Extended Bose–Hubbard model on the plaquette square lattice at filling 1

Each site of the infinite plaquette square lattice (disjoint 2×2 plaquettes, joined by link bonds) holds any number of bosons, n = b†b. A site has 2 plaquette bonds and 2 link bonds.
H = −Σ_plaquette K_ij − 0.1 Σ_link K_ij + 4 Σ_plaquette n_i n_j + 0.4 Σ_link n_i n_j + Σ u_i, with K_ij = b_i†b_j + h.c. and u = 3n(n − 1).
Bound e, the lowest energy per site at mean density ⟨n⟩ = 1.

Bounds and percentage ranges are rounded outwards (lower ends down, upper ends up). Gaps and other percentages come from the printed numbers.

Anderson's bound writes H as a sum of overlapping cluster Hamiltonians h, each at least its lowest level. A chemical potential handles the density: replacing u by v = u − 5n shifts e by −5. Each h conserves N = Σ n, so small N can be diagonalized (levels at or near the minimum are rounded down, to certified floors). For the tail of large N, h is bounded by a sum of one-site floors, since ±K_ij ≤ n_i + n_j, and n_i n_j ≥ 0.
A plaquette bond has h = −K₁₂ + 4n₁n₂ + (5/11)(v₁ + v₂). On |1, 1⟩, |2, 0⟩ (symmetrized) it is [−6/11, −2; −2, −20/11]. For N = 0…5 the lowest levels are 0, −3.273, −3.2807, −0.117, 6.016, 14.854. For whole n the floor is (15/11)n² − (51/11)n ≥ 3n − 117/11 on each end, so h ≥ 3N − 234/11, which is at least −3.2728 from N = 6 on.
A link bond has 0.1 times the h of a plaquette bond.
So e ≥ 5 − 3.2807 − 0.3281 ≥ 1.391.

For the star of bonds around a site, let h be 0.46u − 4.47n at the centre, plus the mean of 0.46u − 4.22n − K + 4n n_centre over its 2 plaquette neighbours, plus the mean of 0.08u − 0.55n − 0.1K + 0.4n n_centre over its 2 link neighbours. For N = 0…6 the lowest levels are 0, −4.667, −6.7335, −6.7336, −6.696, −6.681, −6.716, and none is below −6.712 from there to N = 25. For whole n the floor is 1.38n² − 6.95n ≥ 1.5n − 12.93 on the centre, 0.69n² − 3.3n ≥ 1.5n − 8.19 on each of 2 tips and 0.12n² − 0.445n ≥ 1.5n − 7.88 on each of 2 tips, so h ≥ 1.5N − 45.07, which is at least −6.07 from N = 26 on. The stars add up to H with u replaced by u − 9.24n, so e ≥ 9.24 − 6.7336 ≥ 2.506.

Trial states bound e from above. The best Gutzwiller product of one-site states that was found has n = 0 on 2 of 4 sites, and n = 2 on 2 of 4 sites. On-site energy 3, neighbours' interaction 0 and hopping 0 give, allowing 0.001 for rounding errors, e ≤ 3.001. Products of clusters of 2 sites, holding 1/2 of the plaquette bonds, give 2.869. Those of 4 sites, holding all the plaquette bonds, give 2.660.

In the table, a cluster's bonds first have equal weights within a class, each with its share of its ends. Then each u, n, K_ij and n_i n_j gets its own weight. The chemical potential is optimized for every entry. Sectors up to the listed N are certified one by one, on symmetric states, which hold the lowest level by Perron–Frobenius. An asterisk means that the tail's floor is reached, so a higher N could do better. Gaps from the reweighted bounds to 2.660 are relative to T = 0.847, the size of the hopping energy in the cluster product.
clusters | sites | N ≤ | states in the largest sector | e ≥ (equal) | e ≥ (reweighted) | gap | seconds
bonds | 2, 2 | 24 | 13 | 1.391 | 1.391 | 150% | 0.1
4-rings | 4, 4, 4 | 15 | 204 | 2.210 | 2.423 | 28% | 0.5
stars | 5 | 32 | 16473 | 2.479 | 2.519 | 17% | 13
two 4-rings on one bond | 6, 6 | 22 | 40404 | 2.065* | 2.565* | 11% | 63

For the two 4-rings on one bond, leaving the weights of n, of u or of the bonds unoptimized gives 2.418, 2.406 or 2.254. With all weights free, also making equivalent sites agree on every P(n) up to n = 4 gives 2.588. Thus 2.588 ≤ e ≤ 2.660, and the Gutzwiller bound is too high by 40% to 49% of T.

With the hopping scaled by s, using reweighted 4-rings:
s | e ≥ | Gutzwiller e ≤ | its largest |⟨b⟩|
1/4 | 2.977 | 3.001 | 0
1/2 | 2.898 | 3.001 | <0.01
3/4 | 2.723 | 3.001 | <0.01
5/4 | 2.027 | 2.951 | 0.86
3/2 | 1.578 | 2.757 | 1.06
2 | 0.606 | 2.062 | 1.08
As e is concave in s, the true hopping energy at s = 1 is at least (0.606 − 2.66)/1 = −2.054 and at most (2.66 − 2.898)/0.5 = −0.476.